Two unequal rooms joined by one door

The hard box 0 < x < 11, 0 < y < 4 has a thin hard wall at x = 7, open for 0 < y < 3. Bound the lowest levels of the continuum −∇².

Bounds, including those on the lowest level's shift, are rounded outwards (lower ones down, upper ones up). Gaps, percentages and the shift come from the printed numbers.

Without the wall, the first levels are 137π²/1936 = 0.6984 and 185π²/1936 = 0.9431. With the door shut, the first is 65π²/784 = 0.818271. At energy E, the mode sin qy with q = mπ/4 has κ = √(q² − E), and with unit value at the wall and zero at both ends, its slope drops there by D = κ(coth 7κ + coth 4κ).

Weinstein's method lowers the levels by relaxing ψ = 0 on the wall to the single condition ∫gψ dy = 0. Take g = 6 on (3, 3.25) and 1 on (3.25, 4), so that G = ∫g sin qy dy = [6 cos(3q) − 5 cos(13q/4) − cos(4q)]/q. At E = 0.748:

m | κ | D | G | G²/D ≤
1 | 0.36215i | −0.4775 | 1.1646 | −2.840
2 | 1.3113 | 2.623 | −1.855 | 1.312
3 | 2.1917 | 4.383 | 1.811 | 0.749
4 | 3.020 | 6.040 | −1.103 | 0.202
5 | 3.8306 | 7.661 | 0.086 | 0.001
6 | 4.6323 | 9.265 | 0.768 | 0.064
7 | 5.429 | 10.86 | −1.095 | 0.111
8 | 6.223 | 12.45 | 0.796 | 0.051
9 | 7.015 | 14.03 | −0.066 | 0.001
10 | 7.806 | 15.61 | −0.715 | 0.033

The later terms add at most 0.275, for a total of at most −0.041. A negative total means that the constraint removes the one level below E, so λ₁ ≥ 0.748. From above, let ψ solve −∇²ψ = Eψ in each room. Across the door it is piecewise linear, with 0 at the ends and 6 at 1.5 and 5 at 2.5. Its transform is F = [5 sin(3q/2) + 9 sin(5q/2) − 10 sin(3q)]/q². At E = 0.758:

m | κ | D | F | F²D ≤
1 | 0.3757i | −0.6434 | 9.505 | −58.12
2 | 1.3074 | 2.615 | 2.907 | 22.10
3 | 2.1894 | 4.379 | −2.2387 | 21.95
4 | 3.0185 | 6.037 | 0.405 | 1.00
5 | 3.8293 | 7.659 | 0.111 | 0.10
6 | 4.6313 | 9.263 | −0.578 | 3.10
7 | 5.428 | 10.86 | 0.662 | 4.76
9 | 7.015 | 14.03 | −0.400 | 2.25
10 | 7.806 | 15.61 | 0.208 | 0.68
11 | 8.595 | 17.19 | −0.023 | 0.01

The modes that the table skips have F = 0. The later terms add at most 1.21, for a total of at most −0.96. This has the sign of ∫|∇ψ|² − Eψ², so λ₁ ≤ 0.758. With several functions of each kind the sums become matrices, whose negative eigenvalues count the levels. The first row below starts afresh, with a constant g on each piece of wall and a single hat function in each door, and later rows subdivide these, most finely near the wall's tips.

functions g, ψ | λ₁ | λ₂ | λ₃ | λ₄ | λ₁'s gap/shift | time
1, 1 | 0.739 to 0.771 | 0.980 to 1.032 | 1.355 to 1.362 | 1.966 to 2.018 | 48% | 0.1 s
3, 3 | 0.7487 to 0.7554 | 0.992 to 1.003 | 1.356 to 1.359 | 1.979 to 1.996 | 10% | 80 ms
6, 7 | 0.7505 to 0.7521 | 0.9950 to 0.9974 | 1.357 to 1.358 | 1.982 to 1.986 | 2.4% | 0.2 s
13, 15 | 0.75104 to 0.75118 | 0.9958 to 0.9961 | 1.357 to 1.358 | 1.983 to 1.984 | 0.21% | 0.2 s

The shift of λ₁ from the shut room is 0.06709 to 0.06724, and the table divides by the first. That is 56% of what removing the wall would give, with 75% of it open.